Particular solutions in a notched heptagon

The vertices are A(0, 0), B(2, 2), C(6, 1), D(6, 4), E(4, 5), F(1, 5) and G(0, 3), anticlockwise. Enclose the lowest eigenvalues of the continuum −∇² with hard walls.

Bounds are rounded outwards (lower ones down, upper ones up), and the relative error ε is rounded up.

In polar coordinates about a corner, with θ = 0 on the next side and continuous across the polygon, write [ν] = J_ν(1.11r) sin νθ. If ν is a multiple of 180°/angle, this vanishes on both adjacent sides. The sum u of the terms below solves −∇²u = 1.11²u exactly, and is fitted to be small on the walls. Every fit starts from an accurate finite-element estimate of the level.

corner | angle | terms | r, θ at (3, 3.5) | value there
A | 45° | 1.91[4] | 4.610, 4.4° | 0.229
B | 239.04° | 1.19[0.753] + 0.83[1.506] + 1[2.259] + 0.51[3.012] − 1.67[3.765] | 1.803, 70.3° | 1.079
C | 75.96° | −1.84[2.370] | 3.905, 50.2° | −0.601
D | 116.57° | 2.04[1.544] + 0.51[3.088] | 3.041, 36.0° | 0.849
E | 153.43° | −0.09[1.173] − 1.13[2.346] + 0.46[3.519] | 1.803, 56.3° | −0.274
F | 116.57° | 1.4[1.544] + 0.96[3.088] | 2.500, 79.7° | 0.380
G | 153.43° | −0.75[1.173] + 1.37[2.346] − 0.67[3.519] | 3.041, 99.5° | −0.663

side | u at its midpoint, corner by corner | proved bound on its size along the side
AB | 0.0166 − 0.6218 + 0.0005 + 0.4452 + 0.1506 = −0.0089 | 0.020
BC | −0.7060 + 0.4568 + 0.1428 − 0.4111 + 0.5257 = 0.0082 | 0.015
CD | −0.193 − 0.293 + 0.574 − 0.379 + 0.307 = 0.016 | 0.032
DE | −0.013 + 0.430 − 0.479 − 0.146 + 0.237 = 0.029 | 0.043
EF | 0.603 − 0.159 + 0.169 + 0.227 − 0.814 = 0.026 | 0.038
FG | 0.315 − 0.065 + 0.309 − 0.380 − 0.150 = 0.029 | 0.037
GA | 0.044 − 0.185 − 0.362 + 0.213 + 0.296 = 0.006 | 0.062

On the disc of radius 1.5 about (3, 3.5), the angular mean of u is 0.999 J₀(1.11r), whose square integrates to 0.999²π×1.5²(J₀² + J₁²), with J₀ = 0.418 and J₁ = 0.575 at the rim. So ‖u‖ ≥ 1.88. Then ε = (wall maximum)√area/‖u‖ ≤ 0.062√20/1.88 ≤ 0.15, and Moler–Payne puts a level between 1.11²/(1 ± ε), in [1.07, 1.45]. It is λ₁, since finite elements prove λ₂ ≥ 2.12. Longer sums, with the wavenumber refitted, give:

terms | relative error ε | lower | upper | time
24 | 0.036 | 1.211 | 1.303 | 0.2 s
32 | 0.0029 | 1.2534 | 1.2608 | 0.3 s
40 | 0.00024 | 1.25676 | 1.25737 | 0.4 s
48 | 1.8×10⁻⁵ | 1.257043 | 1.257089 | 0.5 s

With one corner left out and all 40 terms placed at the others, ε is 0.34 without B (ν = 0.753), 0.034 without E (ν = 1.173), 0.017 without G (ν = 1.173), 0.012 without F (ν = 1.544), 0.011 without D (ν = 1.544), 0.00096 without C (ν = 2.370) and 0.00032 without A (ν = 4).

Higher levels are enclosed in the same way, and numbered by finite-element bounds on their neighbours.

level | the one before ≤ | the next ≥ | ε, 48 terms | enclosure
2 | 1.26 | 3.34 | 1.4×10⁻⁵ | 2.144353 to 2.144414
3 | 2.15 | 4.19 | 0.00022 | 3.3882 to 3.3897
4 | 3.39 | 4.45 | 0.00024 | 4.2636 to 4.2658